The Jordan–Wigner solution of the XY model on an open chain of four sites

Each site has a spin ½ with Pauli matrices X, Y, Z, and a string is a product of these. Enclose the lowest eigenvalue E₀ of
  (a) H = −3X₁X₂ − X₂X₃ − 3X₃X₄ − 3Y₁Y₂ + Y₂Y₃ − 3Y₃Y₄
  (b) H = −X₁X₂ − 2X₂X₃ − X₃X₄ + Y₁Y₂ + Y₂Y₃ + Y₃Y₄
  (c) H = −3X₁X₂ − 2X₂X₃ − 3X₃X₄ − 2Y₁Y₂ − 3Y₂Y₃ − 2Y₃Y₄
  (d) H = −X₁X₂ + 2X₂X₃ − X₃X₄ − 3Y₁Y₂ − 2Y₂Y₃ − 3Y₃Y₄

Bounds, including intermediate ones, are rounded outwards (lower ones down, upper ones up). Percentages come from the rounded numbers as printed.

(a) Let aⱼ = Z₁⋯Zⱼ₋₁Xⱼ and bⱼ = Z₁⋯Zⱼ₋₁Yⱼ, which all anticommute and square to 1. Then X₁X₂ = ia₂b₁, X₂X₃ = ia₃b₂, X₃X₄ = ia₄b₃, Y₁Y₂ = ia₁b₂, Y₂Y₃ = ia₂b₃, Y₃Y₄ = ia₃b₄. So H = Σ Mⱼₖ iaⱼbₖ. Rotating the a's and the b's separately makes M diagonal, so the levels are Σ ±ε over its singular values ε.

Here M = [[0, −3, 0, 0], [−3, 0, 1, 0], [0, −1, 0, −3], [0, 0, −3, 0]] and MMᵀ = [[9, 0, 3, 0], [0, 10, 0, −3], [3, 0, 10, 0], [0, −3, 0, 9]], with characteristic polynomial x⁴ − 38x³ + 523x² − 3078x + 6561 = (x² − 19x + 81)². Its roots x = ε² give
  ε² = 19/2 − √37/2, so 2.541 < ε < 2.542, twice
  ε² = 19/2 + √37/2, so 3.541 < ε < 3.542, twice
The lowest level is at least −2.542 − 2.542 − 3.542 − 3.542 = −12.168 and at most −12.164.

So −12.168 ≤ E₀ ≤ −12.164, and the gap 2ε to the next level is at least 5.082. The term-by-term bound, −14, is 15% deeper than this lower bound.

(b) Here M = [[0, 1, 0, 0], [−1, 0, 1, 0], [0, −2, 0, 1], [0, 0, −1, 0]] and MMᵀ = [[1, 0, −2, 0], [0, 2, 0, −1], [−2, 0, 5, 0], [0, −1, 0, 1]], with characteristic polynomial x⁴ − 9x³ + 20x² − 9x + 1 = (x² − 6x + 1)(x² − 3x + 1). Its roots x = ε² give
  ε² = 3 − 2√2, so 0.414 < ε < 0.415
  ε² = 3 + 2√2, so 2.414 < ε < 2.415
  ε² = 3/2 − √5/2, so 0.618 < ε < 0.619
  ε² = 3/2 + √5/2, so 1.618 < ε < 1.619
The lowest level is at least −0.415 − 0.619 − 1.619 − 2.415 = −5.068 and at most −5.064.

So −5.068 ≤ E₀ ≤ −5.064, and the gap 2ε to the next level is at least 0.828. The term-by-term bound, −7, is 38% deeper than this lower bound.

(c) Here M = [[0, −2, 0, 0], [−3, 0, −3, 0], [0, −2, 0, −2], [0, 0, −3, 0]] and MMᵀ = [[4, 0, 4, 0], [0, 18, 0, 9], [4, 0, 8, 0], [0, 9, 0, 9]], with characteristic polynomial x⁴ − 39x³ + 421x² − 1404x + 1296 = (x² − 12x + 16)(x² − 27x + 81). Its roots x = ε² give
  ε² = 6 − 2√5, so 1.236 < ε < 1.237
  ε² = 6 + 2√5, so 3.236 < ε < 3.237
  ε² = 27/2 − 9√5/2, so 1.854 < ε < 1.855
  ε² = 27/2 + 9√5/2, so 4.854 < ε < 4.855
The lowest level is at least −1.237 − 1.855 − 3.237 − 4.855 = −11.184 and at most −11.180.

So −11.184 ≤ E₀ ≤ −11.180, and the gap 2ε to the next level is at least 2.472. The term-by-term bound, −15, is 34% deeper than this lower bound.

(d) Here M = [[0, −3, 0, 0], [−1, 0, −2, 0], [0, 2, 0, −3], [0, 0, −1, 0]] and MMᵀ = [[9, 0, −6, 0], [0, 5, 0, 2], [−6, 0, 13, 0], [0, 2, 0, 1]], with characteristic polynomial x⁴ − 28x³ + 214x² − 508x + 81 = (x² − 6x + 1)(x² − 22x + 81). Its roots x = ε² give
  ε² = 3 − 2√2, so 0.414 < ε < 0.415
  ε² = 3 + 2√2, so 2.414 < ε < 2.415
  ε² = 11 − 2√10, so 2.162 < ε < 2.163
  ε² = 11 + 2√10, so 4.162 < ε < 4.163
The lowest level is at least −0.415 − 2.163 − 2.415 − 4.163 = −9.156 and at most −9.152.

So −9.156 ≤ E₀ ≤ −9.152, and the gap 2ε to the next level is at least 0.828. The term-by-term bound, −12, is 31% deeper than this lower bound.